C–H stretches of ethyl azide with 4 quanta

In ethyl azide (SMILES CCN=[N+]=[N-]), with the dihedral C–C–N–N near 75°, take 2 C–H bonds that share their C atom, namely those of the CH₂ group, and no other motion. With Δrᵢ a bond's extension and Morse parameters a = (1.94, 1.98) Å⁻¹, let xᵢ = aᵢΔrᵢ ∈ ℝ, pᵢ = −i∂/∂xᵢ and yᵢ = 1 − exp(−xᵢ). Masses, angles and B3LYP/def2-SVP force constants, rounded, give in cm⁻¹

H = 68.2p₁² + 71.1p₂² − 3.16p₁p₂ + 35700y₁² + 32500y₂² + 490y₁y₂.

With eigenvalues E₀ ≤ E₁ ≤ … counted by multiplicity, enclose the cluster E₁₀ to E₁₄, in which the bonds share 4 quanta. All claims are about this model, not about experiment.

Bounds, including derived ones and the highest Ritz value, are rounded outwards (lower ones down, upper ones up), and the fraction paid for each cross term is rounded up. Percentages come from the printed numbers.

Uncoupled, the Morse levels are 3120.731(v + ½) − 68.2(v + ½)² for bond 1 and 3040.230(v + ½) − 71.1(v + ½)² for bond 2. In products of those states the cluster's diagonal energies are 14166.8 for |40⟩; 14492.7 for |31⟩; 14538.0 for |22⟩; 14302.7 for |13⟩; 13786.8 for |04⟩. Moving one quantum gives elements such as ⟨40|H|31⟩ = −39.7, ⟨31|H|22⟩ = −48.8, ⟨22|H|13⟩ = −48.6 and ⟨13|H|04⟩ = −39.4; for harmonic bonds 1 and 2 with a single quantum it would be −1.58·22.12 + 245/22.12 = −23.9, where 22.12 is the geometric mean of √(35700/68.2) and √(32500/71.1). The eigenvalues of this block are the usual local-mode estimate, and are not bounds.

To count levels, pay for each cross term out of its two squares (2|ab| ≤ a² + b²). That leaves 0.977 of the pᵢ² terms and 0.992 of the yᵢ² terms, so H is at least a sum of Morse oscillators with levels 3072.270(v + ½) − 66.6314(v + ½)² for bond 1 and 2993.020(v + ½) − 69.4647(v + ½)² for bond 2. It gives E₁₀ ≥ 13581.4, which is 201 too low. But it has just 15 states with at most 4 quanta, and the lowest of the others, |05⟩, proves E₁₅ ≥ 15879.7.

That is 1303 above the highest Ritz value in those 15 products, 14576.96, so Temple's inequality, with that Ritz vector's variance, gives E₁₄ ≥ 14565.92. For the other levels it would divide by spacings inside the cluster. Lehmann's method needs only the outer gap: if (H − λ)(H − 15879.7) is negative on a j-dimensional space, then E_(15−j) > λ. The table gives the distance between Lehmann's and Ritz's bounds before rounding (but with their floating-point margins), for three levels and for the widest in the cluster, which is also given relative to the cluster's spread of 792.

quanta in the basis | functions | E₀ | E₁₀ | E₁₄ | widest | widest/spread | time
≤ 4 | 15 | 0.00011 | 4.1 | 11 | 11 | 1.4% | 20 ms
≤ 6 | 28 | 2.3×10⁻⁶ | 0.83 | 1.1 | 2.3 | 0.29% | 30 ms
≤ 8 | 45 | 4.4×10⁻⁷ | 0.031 | 0.031 | 0.057 | 0.0072% | 40 ms
≤ 10 | 66 | 4.7×10⁻⁷ | 0.0021 | 0.0015 | 0.0024 | 0.00030% | 50 ms

The best enclosures are 3045.57061 ≤ E₀ ≤ 3045.57062 and the following. The last column is the Ritz state's weight on products with all quanta in one bond, uncertified.

level | enclosure | block's eigenvalue | which is | weight
E₁₀ | [13782.3075, 13782.3098] | 13783.79 | too high | 0.99
E₁₁ | [14160.3361, 14160.3381] | 14161.86 | too high | 0.98
E₁₂ | [14293.6995, 14293.7020] | 14295.36 | too high | 0.01
E₁₃ | [14468.6115, 14468.6138] | 14470.32 | too high | 0.01
E₁₄ | [14574.2986, 14574.3001] | 14575.84 | too high | 0.002

The same calculation encloses the lower clusters. The lowest 2 levels of a cluster span [97.107, 97.108] with 1 quantum, [169.37, 169.38] with 2, [272.31, 272.32] with 3 and [378.02, 378.04] with 4. So for these C–H bonds the span provably grows from 1 to 4 quanta.

Gaps and ratios use the printed bounds unless stated. Intermediate decimals and uncertified values are each rounded from full precision.